Ground state of 15 particles with the image-screened repulsion 1/r − 1/√(r² + 1) in a 2D harmonic trap

15 identical classical particles move in 2 dimensions, each with the energy U = ρ²/2 at distance ρ from the centre. Each of the 105 pairs adds v = 1/r − 1/√(r² + 1), with r the straight-line distance. Enclose the lowest energy E₀ over all configurations.

Bounds, including the cost of any other n, are rounded outwards (lower ones down, upper ones up). Gaps come from the printed bounds.

The tangent in r² at r = 1.74 gives v ≥ 0.1765 − 0.033054r² (rounded outwards). As Σ_pairs r² ≤ 15 Σρ², each particle is left with U − 0.49581ρ² ≥ 0, and E₀ ≥ 18.53. A regular 15-gon at ρ = 1.51 has the distances 0.628, 1.228, 1.775, 2.244, 2.615, 2.872, 3.003. Unrounded, they give v = 0.7457, 0.1828, 0.07252, 0.03857, 0.02522, 0.01936, 0.01705, with U = 1.14005, so E₀ ≤ 33.62.

The best of 600 numerical descents (5 mirror lines), with its particles grouped by ρ, and with distances and energies from the unrounded positions:
particles | ρ | azimuths φ (°) | nearest r | ΣU | Σv within
5 | 0.72 | 36 108 180 252 324 | 0.846 | 1.2944 | 2.7970
10 | 1.58 to 1.7 | 0 36 72 108 144 180 216 252 288 324 | 0.98 to 1.02 | 13.4466 | 3.8590
Pairs between rows add 6.0096. The total, verified and rounded up, gives E₀ ≤ 27.4066.

Let K(x, x′) = Σ_m K_m(ρ, ρ′) cos m(φ − φ′). If each K_m is a positive semidefinite form in a few functions of ρ, then Σ_ij K, with i = j included, is a sum of squares. Subtracting it and sharing the one-body terms among the pairs gives E₀ ≥ 105 min [v − 2K(x, x′) + W(x) + W(x′)] with W = [U − K(x, x)]/14. With functions adapted to the trial configuration above, a semidefinite program picks K at sampled positions, and the minimum is then bounded rigorously on small cells, and far out by the growth of U. Its dual, the relaxed optimum, is a pair distribution that no configuration need have. The table gives its (uncertified) particle count and mean ρ in zones cut midway between the rows above. Gaps are relative to 15a|v′(a)| = 10.1, with a = 0.979 the median nearest distance.
functions for m = 0, 1, … | relaxed optimum | lower bound | gap | seconds
3 1 1 1 | 11.57 at 0.89, 3.43 at 1.88 | 21.30 | 60% | 7.1
4 2 2 1 1 1 | 2.91 at 0.48, 12.09 at 1.42 | 25.12 | 23% | 4.7
5 3 3 3 2 2 1 1 1 | 6.03 at 0.79, 8.97 at 1.66 | 26.985 | 4.2% | 6.6
7 5 5 4 4 3 3 2 2 2 1 1 1 | 5.47 at 0.74, 9.53 at 1.66 | 27.3719 | 0.34% | 11
9 7 7 6 6 5 5 5 4 4 3 3 2 2 2 1 1 1 | 5.01 at 0.72, 9.99 at 1.64 | 27.3998 | 0.067% | 24

A harmonic costs nothing on a thin ring where its own sum vanishes. On the trial's largest row, the unrounded angles give Σ_ij cos m(φ − φ′) = 0, 0, 0, 0, 0, 0, 0, 0, 0, 100, 0, 0, 0, 0 for m = 1 to 14. Most of the best kernel's gap of 0.0068 is lost in passing from sampled positions to whole cells.

The number n of particles with ρ < 1.125 is 5 in the trial and 5.01 in the best kernel's relaxed optimum. Once n is fixed, pairs with two, one or no particles there can have separate minima. For n = 5 a new kernel gives 10 × 0.2604124 + 50 × 0.2609652 + 45 × 0.2610903 ≥ 27.4014. One more kernel is made for n = 0 to 4 together and one for n = 6 to 15 together (66 s in all), and each n takes the best bound from any kernel, the earlier ones included:
n | E, at least
0 to 2 | 27.5479
3 | 27.4980
4 | 27.4421
5 | 27.4014
6 | 27.4225
7 | 27.4626
8 to 15 | 27.5027
Every ground state thus has n = 5, and any other n costs at least 0.015 more. In all, 27.4014 ≤ E₀ ≤ 27.4066, a gap of 0.051% against the tangent's 88%.